Raising a lower bound with T1 and T2 operators, a few at a time: 4 electrons in 4 orbitals of the singlet C=B[N] with its C–B–N angle at 155°

The singlet CH₂BN (SMILES C=B[N]), with its C–B–N angle set to 155°. Bond lengths in Å: C–B 1.47; B–N 1.27. We keep 4 electrons in 4 localized RHF/cc-pVDZ orbitals, and freeze the other 16. Filled in the mean field: 1 = sp(N), 2 = π(C–B–N). Empty: 3 = π*(C–B), 4 = π*(B–N).

Let a_p and b_p remove an up and a down electron from orbital p, and E_pq = a_p†a_q + b_p†b_q. Then H = Σ h_pq E_pq + ½ Σ (pq|rs) (E_pq E_rs − δ_qr E_ps) is defined by these rounded integrals, with h_pq = h_qp and (pq|rs) = (qp|rs) = (rs|pq). Any others are set to zero. That can drop small repulsion integrals, apart from their mean field, which we add to h. With that and the rounding, this H is only a model of the active space. Energies are in millihartree.
h11 = −1972, h22 = −1361, h33 = −902, h44 = −1529, h23 = 138, h24 = 292, h34 = −131
(11|11) = 761, (11|22) = 321, (11|33) = 221, (11|44) = 585, (22|22) = 368, (22|33) = 375, (22|44) = 376, (33|33) = 482, (33|44) = 286, (44|44) = 601
(12|12) = 15, (13|13) = 2, (14|14) = 72, (23|23) = 102, (24|24) = 102, (34|34) = 20
(11|23) = −64, (11|24) = −163, (11|34) = −4, (22|23) = −13, (22|24) = 4, (22|34) = −11, (33|23) = 67, (33|24) = 64, (33|34) = 8, (44|23) = −69, (44|24) = −136, (44|34) = −11
(12|13) = −2, (12|14) = −30, (23|24) = 27, (23|34) = 37, (24|34) = −10

E₀ is the lowest energy of this finite-basis H for N↑ = 2 up and N↓ = 2 down electrons. Write u_p = a_p†a_p and d_p = b_p†b_p for the occupations. ⟨H⟩ is linear in the moments, the expectation values of normal-ordered products, which make up the reduced density matrices (RDMs). As H is real, we can take the state to be real, so that a product and its adjoint have the same moment. We also average every state over exchanging up and down, so that ⟨d1⟩ = ⟨u1⟩ and so on. Minimizing ⟨H⟩ over all values of the moments that meet a chosen set of necessary conditions is a semidefinite program, and gives a lower bound (the variational 2-RDM method, or bootstrap).

The N-representability conditions that we impose are:
- Sum rules: ⟨(N↑ − 2)X⟩ = ⟨(N↓ − 2)X⟩ = 0, where X is 1, a_p†a_q or b_p†b_q.
- The square O†O has ⟨O†O⟩ ≥ 0 for every real combination O of the operators in a chosen basis, so that their moment matrix ⟨A†B⟩ is positive semidefinite. It has a block for each way of changing N↑ and N↓, up to exchanging them: a†a (with b†b and 1), a†b, aa, ba, a†a†, a†b†, a and a†. Complete blocks give the P (pair), Q (hole pair) and G (particle–hole) conditions.

For a cubic operator O, the three-body terms cancel in the anticommutator {O†, O} = O†O + OO†, which we take as its square. So ⟨{O†, O}⟩ ≥ 0 is one more condition on the same moments (Erdahl). Cubic operators in the basis get blocks of their own, with entries ⟨{A†, B}⟩. The blocks are a†aa (with b†ba) and b†aa, which if complete give the T2 condition, and aaa and baa, which give T1. As in the T2′ condition, block a†aa can also take linear operators L′ and L″, through ⟨(O + L′)†(O + L′) + (O + L″)(O + L″)†⟩ ≥ 0.

This H is small enough to diagonalize, so we do that first. To make a trial state, we take the main kets of the exact lowest state, and optimize and round their amplitudes. This trial state, which we don't normalize, gives an upper bound. In its kets, pq creates the singlet pair a_p†b_q† + a_q†b_p†, and pp creates a_p†b_p†.
ψ = 500|11 22⟩ − 104|11 33⟩ − 85|11 44⟩ − 77|11 34⟩ − 46|22 44⟩ + 31|11 23⟩ − 17|11 24⟩ − 8|22 34⟩ + 8|33 44⟩ − 4|24 33⟩
Its energy is U ≈ −4336.622, and its correlation energy, counted from its first ket, is 54. The orbitals hold 1.98, 1.78, 0.13 and 0.11 electrons. By the gap we mean U minus the lower bound, and by a gain or loss a rise or fall of the lower bound. We also use E₀ to judge our progress and decide when to stop.

We start with every linear and quadratic operator in the basis. The bound is then −4337.556.

At each step we look for single operators or small groups that would rule out the current minimizer, and shortlist them, mainly by cheap estimates that use ψ. We try each candidate by solving again, and keep the one that raises the bound most per operator. Those that we show or work through are picked afterwards: the winner, and a sample that favours large gains and violations. Choices are made before rounding, and ties or very near ties are broken arbitrarily. Gains, losses and computed bounds follow from the rounded gaps, so a very small gain or loss shows as zero. Moments, matrix entries, weights and other diagnostics are each rounded from unrounded values, so they can disagree in the last digits, or show as zero when small. Numbers are computed in floating point unless they are called proved. Proved bounds are rounded outwards, and the windows between them come from the printed numbers, as do percentages. By the minimizer we mean the optimal moments, taken near their analytic centre if they aren't unique.

The dual solution is a certificate: it writes ⟨H⟩ as the bound plus nonnegative terms, such as weighted squares. A term's slack is its value in ψ, so the slacks add up to the gap and show where the bound, or ψ, falls short. In a tight certificate, an operator's square can therefore have a large weight only if the operator nearly annihilates ψ. A certificate's split into squares isn't unique, so squares that we quote in different places can come from different splits. If a square averages to −v at the minimizer, forcing it up to zero should raise the bound by about kv²/2, where k is its stiffness. A new operator often gains more than that, since it allows other squares too. One extra solve gives the stiffness of every square: 1/k = gᵀ(∇²Φ)⁻¹g, where g is the gradient of that average with respect to the independent moments, and Φ = −μ Σ log det is the interior-point solver's barrier, summed over the blocks and scalar inequalities, at the central path's point with μ = gap/200.

Step 1. The gap is 0.934. We try 18 candidates, and show 6.
Slack in each block or other part of the certificate, leaving out any that rounds to zero: a†a 0.34, a†b 0.08, ba 0.36, a†b† 0.15.
Terms with most slack, taking at most one from each block: the square of b4a4 − 0.53 b3a2 − 0.53 b2a3 + 0.28 b3a3 + … with weight 216 has 0.32; the square of a2†a4 + b2†b4 + 0.84 u3 − 1.25 + … with weight 135 has 0.27.
(a) The minimizer has ⟨u4⟩ = 0.0562 (0.0551 in ψ) and ⟨u1d4⟩ = 0.0462 (0.0472 in ψ). For A = b1a4a3 and B = b1a4a2,
⟨{A†, A}⟩ = 1 − ⟨u1⟩ − ⟨u3⟩ − ⟨u4⟩ + ⟨u1d3⟩ + ⟨u1d4⟩ + ⟨u3u4⟩ = 0.00004
⟨{A†, B}⟩ = −⟨a2†a3⟩ + ⟨d1a2†a3⟩ + ⟨u4a2†a3⟩ = 0.00068, ⟨{B†, B}⟩ = 1 − ⟨u1⟩ − ⟨u2⟩ − ⟨u4⟩ + ⟨u1d2⟩ + ⟨u1d4⟩ + ⟨u2u4⟩ = 0.0009
So O = A − 0.6B has ⟨{O†, O}⟩ = −0.00045, against 0 in ψ.
Adding b1a4a2 and b1a4a3 would give the enlarged matrix the lowest eigenvalue −0.00034, whose eigenvector's square has stiffness 95000, which suggests a gain of 0.005. They gain 0.010, though neither helps alone.
(b) The minimizer has ⟨u2d4⟩ = 0.0105 (0.0087 in ψ) and ⟨a2†b2†b4a4⟩ = −0.153 (−0.149 in ψ; coefficient 204 in ⟨H⟩). For A = b4†a3a2, B = b2†a3a2 and C = b2†a4a3,
⟨{A†, A}⟩ = ⟨u4⟩ + ⟨u2u3⟩ − ⟨u2d4⟩ − ⟨u3d4⟩ = 0.0250
⟨{A†, B}⟩ = ⟨a2†a4⟩ − ⟨d2a2†a4⟩ − ⟨d3a2†a4⟩ = 0.0070, ⟨{B†, B}⟩ = ⟨u2⟩ + ⟨u2u3⟩ − ⟨u2d2⟩ − ⟨u2d3⟩ = 0.002
⟨{A†, C}⟩ = ⟨a2†b2†b4a4⟩ = −0.153, ⟨{B†, C}⟩ = ⟨d2a2†a4⟩ − ⟨u3a2†a4⟩ = −0.030, ⟨{C†, C}⟩ = ⟨u2⟩ − ⟨u2d3⟩ − ⟨u2d4⟩ + ⟨u3u4⟩ = 0.88
So O = A − 0.5B + 0.16C has ⟨{O†, O}⟩ = −0.0031, against 0.00004 in ψ.
Adding b2†a3a2, b2†a4a3 and b4†a3a2 would give eigenvalue −0.0024 and stiffness 120000, so we expect 0.35. They gain 0.520, though none of them helps alone.
(c) The minimizer has ⟨u4⟩ = 0.0562 (0.0551 in ψ) and ⟨d1a2†a4⟩ = −0.0311 (−0.0332 in ψ; coefficient −652 in ⟨H⟩). For A = b4a4a1, B = b2a4a1 and C = b2a2a1,
⟨{A†, A}⟩ = 1 − ⟨u1⟩ − 2⟨u4⟩ + ⟨u1u4⟩ + ⟨u1d4⟩ + ⟨u4d4⟩ = 0.0250
⟨{A†, B}⟩ = −⟨a2†a4⟩ + ⟨d1a2†a4⟩ + ⟨d4a2†a4⟩ = 0.0070, ⟨{B†, B}⟩ = 1 − ⟨u1⟩ − ⟨u2⟩ − ⟨u4⟩ + ⟨u1u4⟩ + ⟨u1d2⟩ + ⟨u2d4⟩ = 0.002
⟨{A†, C}⟩ = ⟨a2†b2†b4a4⟩ = −0.153, ⟨{B†, C}⟩ = −⟨a2†a4⟩ + ⟨u1a2†a4⟩ + ⟨d2a2†a4⟩ = −0.030, ⟨{C†, C}⟩ = 1 − ⟨u1⟩ − 2⟨u2⟩ + ⟨u1u2⟩ + ⟨u1d2⟩ + ⟨u2d2⟩ = 0.88
So O = A − 0.5B + 0.16C has ⟨{O†, O}⟩ = −0.0031, against 0.00004 in ψ.
Adding b2a2a1, b2a4a1 and b4a4a1 would give eigenvalue −0.0024 and stiffness 120000, so we expect 0.35. They gain 0.520, though none of them helps alone.
Gains from other candidates: b2†a4a3, b4†a3a2 and b4†a4a3 → 0.413; b2a2a1, b4a2a1 and b4a4a1 → 0.413; b2a3a2, b3a4a3 and b4a4a3 → 0.023.
We keep b2†a3a2, b2†a4a3 and b4†a3a2. To see why b4†a3a2 and b2†a4a3 go together, note that (b4†a3a2)†|11 44⟩ = (b2†a4a3)†|11 22⟩. These kets have amplitudes −85 and 500 in ψ, so they cancel in the adjoint of b4†a3a2 + 0.17 b2†a4a3. Its square averages to 0.00001 in ψ, against 0.025 for b4†a3a2 alone. The new certificate has b2†a4a3 in the square of b4†a3a2 − 0.46 b2†a3a2 + 0.16 b2†a4a3, with weight 339, and its cross terms with b2†a4a3 supply 106 of the coefficient 204 of ⟨a2†b2†b4a4⟩ in ⟨H⟩.

Step 2. The gap is 0.414. We try 17 candidates, and show 7.
Slack by part: a†a 0.224, a†b 0.028, ba 0.073, a†b† 0.088, b†aa 0.001.
Terms with most slack: the square of a2†a4 + b2†b4 + 0.82 u3 − 1.18 + … with weight 90 has 0.15; the square of a2†b2† + 0.31 a2†b3† + 0.31 a3†b2† + 0.25 a3†b3† + … with weight 77 has 0.07; the square of b4a4 + 0.85 b3a3 − 0.75 b3a2 − 0.75 b2a3 + … with weight 57 has 0.07.
The minimizer has ⟨u1a2†a4⟩ = −0.0320 (−0.0332 in ψ; coefficient −532 in ⟨H⟩) and ⟨u4⟩ = 0.0557 (0.0551 in ψ). For A = b4a2a1, B = b4a4a1 and C = b3a3a1,
⟨{A†, A}⟩ = 1 − ⟨u1⟩ − ⟨u2⟩ − ⟨u4⟩ + ⟨u1u2⟩ + ⟨u1d4⟩ + ⟨u2d4⟩ = 0.00133
⟨{A†, B}⟩ = −⟨a2†a4⟩ + ⟨u1a2†a4⟩ + ⟨d4a2†a4⟩ = 0.00598, ⟨{B†, B}⟩ = 1 − ⟨u1⟩ − 2⟨u4⟩ + ⟨u1u4⟩ + ⟨u1d4⟩ + ⟨u4d4⟩ = 0.0259
⟨{A†, C}⟩ = ⟨a2†b4†b3a3⟩ = 0.0052, ⟨{B†, C}⟩ = ⟨a3†b3†b4a4⟩ = 0.0313, ⟨{C†, C}⟩ = 1 − ⟨u1⟩ − 2⟨u3⟩ + ⟨u1u3⟩ + ⟨u1d3⟩ + ⟨u3d3⟩ = 0.046
So O = A − 0.5B + 0.2C has ⟨{O†, O}⟩ = −0.00052, against 0.00017 in ψ.
Adding b4a2a1, b3a3a1 and b4a4a1 would give eigenvalue −0.00043 and stiffness 140000, so we expect 0.013. They gain 0.018, though none of them helps alone.
Other candidates:
add | lowest eigenvector of the enlarged matrix | eigenvalue −v | eigenvector's square in ψ | k | kv²/2 | gain
b1†a3a1 | 0.6 b4†a3a2 − 0.6 b2†a3a2 + 0.5 b1†a3a1 + 0.09 b2†a4a3 | −0.00053 | 0.000009 | 90000 | 0.013 | 0.032
b3†a4a3 | 0.7 b4†a3a2 − 0.6 b3†a4a3 − 0.4 b2†a3a2 + 0.1 b2†a4a3 | −0.00021 | 0.000002 | 440000 | 0.010 | 0.019
b4†a4a3 | 0.7 b4†a3a2 − 0.6 b4†a4a3 − 0.3 b2†a3a2 + 0.09 b2†a4a3 | −0.00084 | 0.000032 | 130000 | 0.046 | 0.084
b4a2a1, b3a4a1, b4a4a1 | 0.7 b4a2a1 − 0.5 b4a4a1 + 0.4 b3a4a1 | −0.00052 | 0.00014 | 170000 | 0.023 | 0.026
b4a2a1, b4a4a1 | b4a2a1 − 0.2 b4a4a1 | −0.000046 | 0.000075 | 170000 | <0.001 | 0.001
b2a3a2, b3a3a2, b4a3a2 | 0.7 b4a3a2 + 0.7 b3a3a2 + 0.2 b2a3a2 | −0.000068 | 0.00017 | 110000 | <0.001 | 0.001
We keep b4†a4a3, which takes two electrons from π*(C–B) and π*(B–N) and puts one into π*(B–N).

Step 3. The gap is 0.330. We try 13 candidates, and show 5.
The minimizer has ⟨u3⟩ = 0.0636 (0.0627 in ψ) and ⟨d3a3†a4⟩ = 0.0277 (0.0281 in ψ; coefficient 32 in ⟨H⟩). For A = b4a3a2, B = b3a3a2 and C = b2a3a2,
⟨{A†, A}⟩ = 1 − ⟨u2⟩ − ⟨u3⟩ − ⟨u4⟩ + ⟨u2u3⟩ + ⟨u2d4⟩ + ⟨u3d4⟩ = 0.02147
⟨{A†, B}⟩ = −⟨a3†a4⟩ + ⟨d2a3†a4⟩ + ⟨d3a3†a4⟩ = −0.02276, ⟨{B†, B}⟩ = 1 − ⟨u2⟩ − 2⟨u3⟩ + ⟨u2u3⟩ + ⟨u2d3⟩ + ⟨u3d3⟩ = 0.02655
⟨{A†, C}⟩ = −⟨a2†a4⟩ + ⟨d2a2†a4⟩ + ⟨d3a2†a4⟩ = −0.00555, ⟨{B†, C}⟩ = −⟨a2†a3⟩ + ⟨d2a2†a3⟩ + ⟨d3a2†a3⟩ = −0.00492, ⟨{C†, C}⟩ = 1 − 2⟨u2⟩ − ⟨u3⟩ + ⟨u2u3⟩ + ⟨u2d2⟩ + ⟨u2d3⟩ = 0.0454
So O = A + 0.9B + 0.2C has ⟨{O†, O}⟩ = −0.00017, against 0.00030 in ψ.
Adding b2a3a2, b3a3a2 and b4a3a2 would give eigenvalue −0.00010 and stiffness 220000, so we expect 0.001. They gain 0.001.
Other candidates:
add | eigenvector | −v | in ψ | k | kv²/2 | gain
b1†a2a1 | 0.8 b4†a3a2 − 0.5 b2†a3a2 − 0.2 b4†a4a3 − 0.2 b1†a2a1 + … | −0.000018 | 0.000010 | 1200000 | <0.001 | 0.000
b2†a4a2 | 0.9 b4†a3a2 − 0.4 b2†a3a2 − 0.3 b2†a4a2 + 0.1 b2†a4a3 + … | −0.000050 | 0.0000037 | 3000000 | 0.004 | 0.010
b3†a3a2 | 0.9 b4†a3a2 − 0.3 b2†a3a2 − 0.3 b4†a4a3 − 0.2 b3†a3a2 + … | −0.000027 | 0.000037 | 2200000 | 0.001 | 0.003
b3†a4a3 | 0.7 b3†a4a3 − 0.5 b4†a4a3 + 0.5 b4†a3a2 − 0.06 b2†a3a2 + … | −0.00021 | 0.000018 | 510000 | 0.011 | 0.020
We keep b3†a4a3, which takes two electrons from π*(C–B) and π*(B–N) and puts one into π*(C–B). The new certificate has b3†a4a3 in the square of b4†a3a2 − 0.41 b2†a3a2 − 0.41 b4†a4a3 + 0.35 b3†a4a3 + …, with weight 255.

Step 4. The gap is 0.310. We try 18 candidates, and show 8.
(a) The minimizer has ⟨u3a2†a4⟩ = −0.0007 (−0.0001 in ψ; coefficient 108 in ⟨H⟩) and ⟨u3d3⟩ = 0.0395 (0.0383 in ψ). For A = b3†a4a3, B = b4†a3a2, C = b4†a4a3 and D = b3†a3a2,
⟨{A†, A}⟩ = ⟨u3⟩ + ⟨u3u4⟩ − ⟨u3d3⟩ − ⟨u3d4⟩ = 0.00368
⟨{A†, B}⟩ = ⟨a2†b3†b4a4⟩ = −0.00943, ⟨{B†, B}⟩ = ⟨u4⟩ + ⟨u2u3⟩ − ⟨u2d4⟩ − ⟨u3d4⟩ = 0.02596
⟨{A†, C}⟩ = ⟨a3†a4⟩ − ⟨d3a3†a4⟩ − ⟨d4a3†a4⟩ = −0.00153, ⟨{B†, C}⟩ = −⟨u3a2†a4⟩ + ⟨d4a2†a4⟩ = 0.00509, ⟨{C†, C}⟩ = ⟨u4⟩ + ⟨u3u4⟩ − ⟨u3d4⟩ − ⟨u4d4⟩ = 0.00142
⟨{A†, D}⟩ = −⟨u3a2†a4⟩ + ⟨d3a2†a4⟩ = −0.00799, ⟨{B†, D}⟩ = ⟨a3†a4⟩ − ⟨d2a3†a4⟩ − ⟨d3a3†a4⟩ = 0.02287, ⟨{C†, D}⟩ = ⟨a2†b4†b3a4⟩ = 0.00407, ⟨{D†, D}⟩ = ⟨u3⟩ + ⟨u2u3⟩ − ⟨u2d3⟩ − ⟨u3d3⟩ = 0.0210
So O = A + B − 0.9C − 0.5D has ⟨{O†, O}⟩ = −0.00044, against 0.00020 in ψ.
Adding b3†a3a2 would give eigenvalue −0.00018 and stiffness 1100000, so we expect 0.018. It gains 0.032.
(b) The minimizer has ⟨u4a2†a3⟩ = 0.0009 (−0.0001 in ψ; coefficient −236 in ⟨H⟩) and ⟨u4⟩ = 0.0561 (0.0551 in ψ). For A = b1a4a3, B = b1a4a2 and C = b1a3a2,
⟨{A†, A}⟩ = 1 − ⟨u1⟩ − ⟨u3⟩ − ⟨u4⟩ + ⟨u1d3⟩ + ⟨u1d4⟩ + ⟨u3u4⟩ = 0.00076
⟨{A†, B}⟩ = −⟨a2†a3⟩ + ⟨d1a2†a3⟩ + ⟨u4a2†a3⟩ = 0.00092, ⟨{B†, B}⟩ = 1 − ⟨u1⟩ − ⟨u2⟩ − ⟨u4⟩ + ⟨u1d2⟩ + ⟨u1d4⟩ + ⟨u2u4⟩ = 0.00115
⟨{A†, C}⟩ = ⟨a2†a4⟩ − ⟨d1a2†a4⟩ − ⟨u3a2†a4⟩ = −0.00052, ⟨{B†, C}⟩ = −⟨a3†a4⟩ + ⟨d1a3†a4⟩ + ⟨u2a3†a4⟩ = 0.00036, ⟨{C†, C}⟩ = 1 − ⟨u1⟩ − ⟨u2⟩ − ⟨u3⟩ + ⟨u1d2⟩ + ⟨u1d3⟩ + ⟨u2u3⟩ = 0.0013
So O = A − 0.8B + 0.5C has ⟨{O†, O}⟩ = −0.00046, against 0 in ψ.
Adding b1a3a2, b1a4a2 and b1a4a3 would give eigenvalue −0.00024 and stiffness 290000, so we expect 0.008. They gain 0.008, though none of them helps alone.
Gains from other candidates: b1†a2a1 → 0.003; b2†a4a1, b3†a4a1 and b4†a4a1 → 0.002; b3†a4a2 → 0.009; b4†a4a2 → 0.029; b2a4a1, b1a4a2 and b1a4a3 → 0.001; b2a3a2, b3a3a2 and b4a3a2 → 0.002.
We keep b3†a3a2, which takes two electrons from π(C–B–N) and π*(C–B) and puts one into π*(C–B).

Step 5. The gap is 0.278. We try 21 candidates, and show 9.
(a) The minimizer has ⟨u3d3⟩ = 0.0393 (0.0383 in ψ) and ⟨a2†b4†b3a4⟩ = 0.0042 (0.0047 in ψ; coefficient −40 in ⟨H⟩). For A = b3†a3a2, B = b2†a3a2 and C = b4†a4a2,
⟨{A†, A}⟩ = ⟨u3⟩ + ⟨u2u3⟩ − ⟨u2d3⟩ − ⟨u3d3⟩ = 0.02116
⟨{A†, B}⟩ = ⟨a2†a3⟩ − ⟨d2a2†a3⟩ − ⟨d3a2†a3⟩ = 0.005061, ⟨{B†, B}⟩ = ⟨u2⟩ + ⟨u2u3⟩ − ⟨u2d2⟩ − ⟨u2d3⟩ = 0.00182
⟨{A†, C}⟩ = −⟨a3†b4†b3a4⟩ = −0.020717, ⟨{B†, C}⟩ = −⟨a2†b4†b3a4⟩ = −0.00424, ⟨{C†, C}⟩ = ⟨u4⟩ + ⟨u2u4⟩ − ⟨u2d4⟩ − ⟨u4d4⟩ = 0.02087
So O = A − 0.8B + 0.8C has ⟨{O†, O}⟩ = −0.00014, against 0.000020 in ψ.
Adding b4†a4a2 would give eigenvalue −0.00013 and stiffness 810000, so we expect 0.007. It gains 0.008.
(b) The minimizer has ⟨u3a2†a4⟩ = −0.0007 (−0.0001 in ψ; coefficient 108 in ⟨H⟩) and ⟨u4d4⟩ = 0.0340 (0.0330 in ψ). For A = b4†a3a2, B = b4†a4a3, C = b3†a3a2 and D = b3†a4a2,
⟨{A†, A}⟩ = ⟨u4⟩ + ⟨u2u3⟩ − ⟨u2d4⟩ − ⟨u3d4⟩ = 0.02585
⟨{A†, B}⟩ = −⟨u3a2†a4⟩ + ⟨d4a2†a4⟩ = 0.005121, ⟨{B†, B}⟩ = ⟨u4⟩ + ⟨u3u4⟩ − ⟨u3d4⟩ − ⟨u4d4⟩ = 0.00128
⟨{A†, C}⟩ = ⟨a3†a4⟩ − ⟨d2a3†a4⟩ − ⟨d3a3†a4⟩ = 0.02282, ⟨{B†, C}⟩ = ⟨a2†b4†b3a4⟩ = 0.00424, ⟨{C†, C}⟩ = ⟨u3⟩ + ⟨u2u3⟩ − ⟨u2d3⟩ − ⟨u3d3⟩ = 0.02116
⟨{A†, D}⟩ = −⟨a3†b3†b4a4⟩ = −0.03179, ⟨{B†, D}⟩ = −⟨a2†b4†b3a3⟩ = −0.00535, ⟨{C†, D}⟩ = ⟨u2a3†a4⟩ − ⟨d3a3†a4⟩ = −0.02613, ⟨{D†, D}⟩ = ⟨u3⟩ + ⟨u2u4⟩ − ⟨u2d3⟩ − ⟨u3d4⟩ = 0.0462
So O = A − B − 0.6C + 0.26D has ⟨{O†, O}⟩ = −0.00026, against 0.00013 in ψ.
Adding b3†a4a2 would give eigenvalue −0.00018 and stiffness 800000, so we expect 0.013. It gains 0.032.
Gains from other candidates: b1†a2a1 → 0.001; b2†a2a1, b2†a4a1 and b3†a2a1 → 0.011; b2†a4a1, b3†a4a1 and b4†a4a1 → 0.000; b2a4a1, b1a4a2 and b1a4a3 → 0.000; b2a3a2, b2a4a3 and b3a4a3 → 0.011; b1a4a2 and b1a4a3 → 0.000; b2a4a3, b3a4a3 and b4a4a3 → 0.002.
We keep b3†a4a2, which takes two electrons from π(C–B–N) and π*(B–N) and puts one into π*(C–B).

Step 6. The gap is 0.246. We try 13 candidates, and show 7.
Slack by part: a†a 0.078, a†b 0.039, ba 0.045, a†b† 0.082, b†aa 0.002.
add | eigenvector | −v | in ψ | k | kv²/2 | gain
b1†a2a1 | 0.6 b4†a4a3 − 0.5 b4†a3a2 + 0.5 b3†a3a2 − 0.2 b1†a2a1 + … | −0.000040 | 0.0000031 | 530000 | <0.001 | 0.001
b1†a3a1 | 0.7 b4†a4a3 + 0.5 b3†a3a2 − 0.3 b2†a3a2 + 0.3 b1†a3a1 + … | −0.000068 | 0.0000086 | 220000 | 0.001 | 0.001
b2†a4a1, b3†a2a1, b3†a4a1, b4†a2a1, b4†a4a1 | 0.7 b2†a4a1 + 0.5 b3†a4a1 + 0.5 b4†a4a1 − 0.1 b4†a2a1 + … | −0.00073 | 0.00014 | 600000 | 0.16 | 0.136
b2†a4a2 | 0.6 b4†a3a2 + 0.5 b3†a4a3 − 0.4 b2†a4a2 + 0.3 b4†a4a3 + … | −0.00011 | 0.00011 | 540000 | 0.003 | 0.010
b4†a4a2 | 0.6 b2†a3a2 − 0.6 b4†a4a2 + 0.3 b3†a4a3 − 0.3 b3†a3a2 + … | −0.00016 | 0.000026 | 650000 | 0.008 | 0.010
b2a3a2, b3a3a2, b4a3a2, b3a4a3, b4a4a3 | 0.7 b2a3a2 + 0.5 b3a3a2 + 0.5 b4a3a2 − 0.1 b4a4a3 + … | −0.00073 | 0.00014 | 600000 | 0.16 | 0.136
b2a3a2, b2a4a3, b3a4a3, b4a4a3 | 0.8 b2a4a3 − 0.5 b2a3a2 + 0.1 b3a4a3 + 0.07 b4a4a3 | −0.00052 | 0.00020 | 220000 | 0.030 | 0.027
We keep b2†a4a1, b3†a2a1, b3†a4a1, b4†a2a1 and b4†a4a1. Note that b2†a4a1|11 44⟩ = −b4†a2a1|11 22⟩. These kets have amplitudes −85 and 500 in ψ, so they cancel in b2†a4a1 − 0.17 b4†a2a1. Its square averages to 0.021 in ψ, against 0.046 for b2†a4a1 alone. The new certificate has b4†a2a1 in the square of b2†a4a1 + 0.7 b3†a4a1 + 0.66 b4†a4a1 − 0.15 b4†a2a1 + …, with weight 165, and its cross terms with b4†a2a1 supply 49 of the coefficient 204 of ⟨a2†b2†b4a4⟩ in ⟨H⟩.

Step 7. The gap is 0.110. We try 14 candidates, and show 9.
add | eigenvector | −v | in ψ | k | kv²/2 | gain
b1†a3a1 | 0.5 b2†a3a2 − 0.5 b1†a3a1 − 0.5 b4†a3a2 + 0.4 b3†a3a2 + … | −0.000052 | 0.000020 | 240000 | <0.001 | 0.001
b1†a4a2 | 0.7 b2†a4a1 + 0.5 b3†a4a1 + 0.5 b4†a4a1 + 0.04 b1†a4a2 + … | −0.000080 | 0.000072 | 9500000 | 0.030 | 0.022
b1†a4a3 | 0.7 b2†a4a1 + 0.5 b3†a4a1 + 0.5 b4†a4a1 − 0.01 b1†a4a3 + … | −0.000077 | 0.000057 | 8800000 | 0.026 | 0.021
b1†a4a3, b2†a2a1, b4†a3a1 | 0.7 b3†a4a1 − 0.5 b2†a2a1 + 0.4 b4†a3a1 + 0.2 b2†a4a1 + … | −0.00053 | 0.000004 | 120000 | 0.017 | 0.068
b2†a2a1 | 0.6 b2†a2a1 − 0.6 b2†a4a1 − 0.4 b3†a4a1 − 0.4 b4†a4a1 + … | −0.00026 | 0.00014 | 330000 | 0.011 | 0.025
b2†a3a1 | 0.9 b2†a4a1 + 0.3 b3†a4a1 + 0.2 b4†a4a1 + 0.2 b2†a3a1 + … | −0.00023 | 0.000054 | 1100000 | 0.029 | 0.056
b2†a4a2 | 0.7 b2†a4a2 − 0.5 b4†a4a3 − 0.4 b4†a3a2 − 0.3 b3†a3a2 + … | −0.00012 | 0.000026 | 470000 | 0.003 | 0.004
b4†a3a1 | 0.6 b3†a4a1 + 0.6 b2†a4a1 + 0.5 b4†a4a1 + 0.1 b4†a3a1 + … | −0.00012 | 0.000037 | 2100000 | 0.015 | 0.024
b4†a4a2 | 0.6 b4†a4a2 − 0.4 b4†a3a2 − 0.3 b3†a4a3 − 0.3 b2†a3a2 + … | −0.00013 | 0.000026 | 710000 | 0.006 | 0.011
We keep b2†a3a1, which takes two electrons from sp(N) and π*(C–B) and puts one into π(C–B–N). The new certificate has b2†a3a1 in the square of b2†a4a1 + 0.5 b3†a4a1 + 0.44 b4†a4a1 − 0.18 b4†a2a1 + 0.17 b2†a3a1 + …, with weight 282, and its cross terms with b2†a3a1 supply 17 of the coefficient 108 of ⟨a2†b2†b4a3⟩ in ⟨H⟩.

With 13 operators added, the bound is −4336.676 and the gap is 0.054. We stop here, because little is left to gain in this way.

To judge what completing one block would gain, we can add up kv²/2 over the negative eigenvectors that it would have at the last minimizer:
block | lowest eigenvalue | Σ kv²/2 | gain
a†aa | −0.00057 | 0.091 | 0.039
b†aa | −0.00045 | 0.047 | 0.037
aaa | 0 | 0 | 0.000
baa | −0.00045 | 0.047 | 0.037
Completing every cubic block would leave a gap of 0.015.

The sum-of-squares certificate for the conditions that we chose, rounded to rational numbers and verified in exact arithmetic, proves E₀ ≥ −4336.677. These are some of its main squares:
weight | operator | slack
365 | b3a3 + 0.21 b3a2 + 0.21 b2a3 + 0.18 b2a2 + … | 0.003
240 | a4†b4 − 0.57 a4†b3 − 0.54 a2†b4 − 0.16 a2†b2 + … | 0.0005
97 | b2†b3 − 0.35 b2†b4 + 0.29 a2†a4 − 0.21 b4†b3 + … | 0.004
93 | a2†a3 − 0.3 a2†a4 + 0.23 b2†b4 − 0.19 a4†a3 + … | 0.004
368 | b4†a3a2 − 0.49 b4†a4a3 − 0.48 b2†a3a2 − 0.25 b3†a3a2 + … | 0.0003
282 | b2†a4a1 + 0.5 b3†a4a1 + 0.44 b4†a4a1 − 0.18 b4†a2a1 + … | 0.019
Note that b3a3|11 33⟩ = b2a2|11 22⟩. These kets have amplitudes −104 and 500 in ψ, so they cancel in b3a3 + 0.21 b2a2. Its square averages to 0.00015 in ψ, against 0.038 for b3a3 alone.
The operator b2†b3 − 1.1 b2†b4 takes an electron from the combination of orbitals φ3 − 1.1φ4 (where φ_p is orbital p), which holds only 0.008 down electrons. So its square averages to only 0.012 in ψ, against 0.062 for b2†b3 alone.
The operator a2†a3 − 1.1 a2†a4 takes an electron from the combination of orbitals φ3 − 1.1φ4, which holds only 0.008 up electrons. So its square averages to only 0.012 in ψ, against 0.062 for a2†a3 alone.

With the trial state, we have proved −4336.677 ≤ E₀ ≤ −4336.622, a window of 0.055, or 0.10% of ψ's correlation energy. Our earlier diagonalization gave E₀ ≈ −4336.637, so the lower bound is off by 0.040 and the upper by 0.015.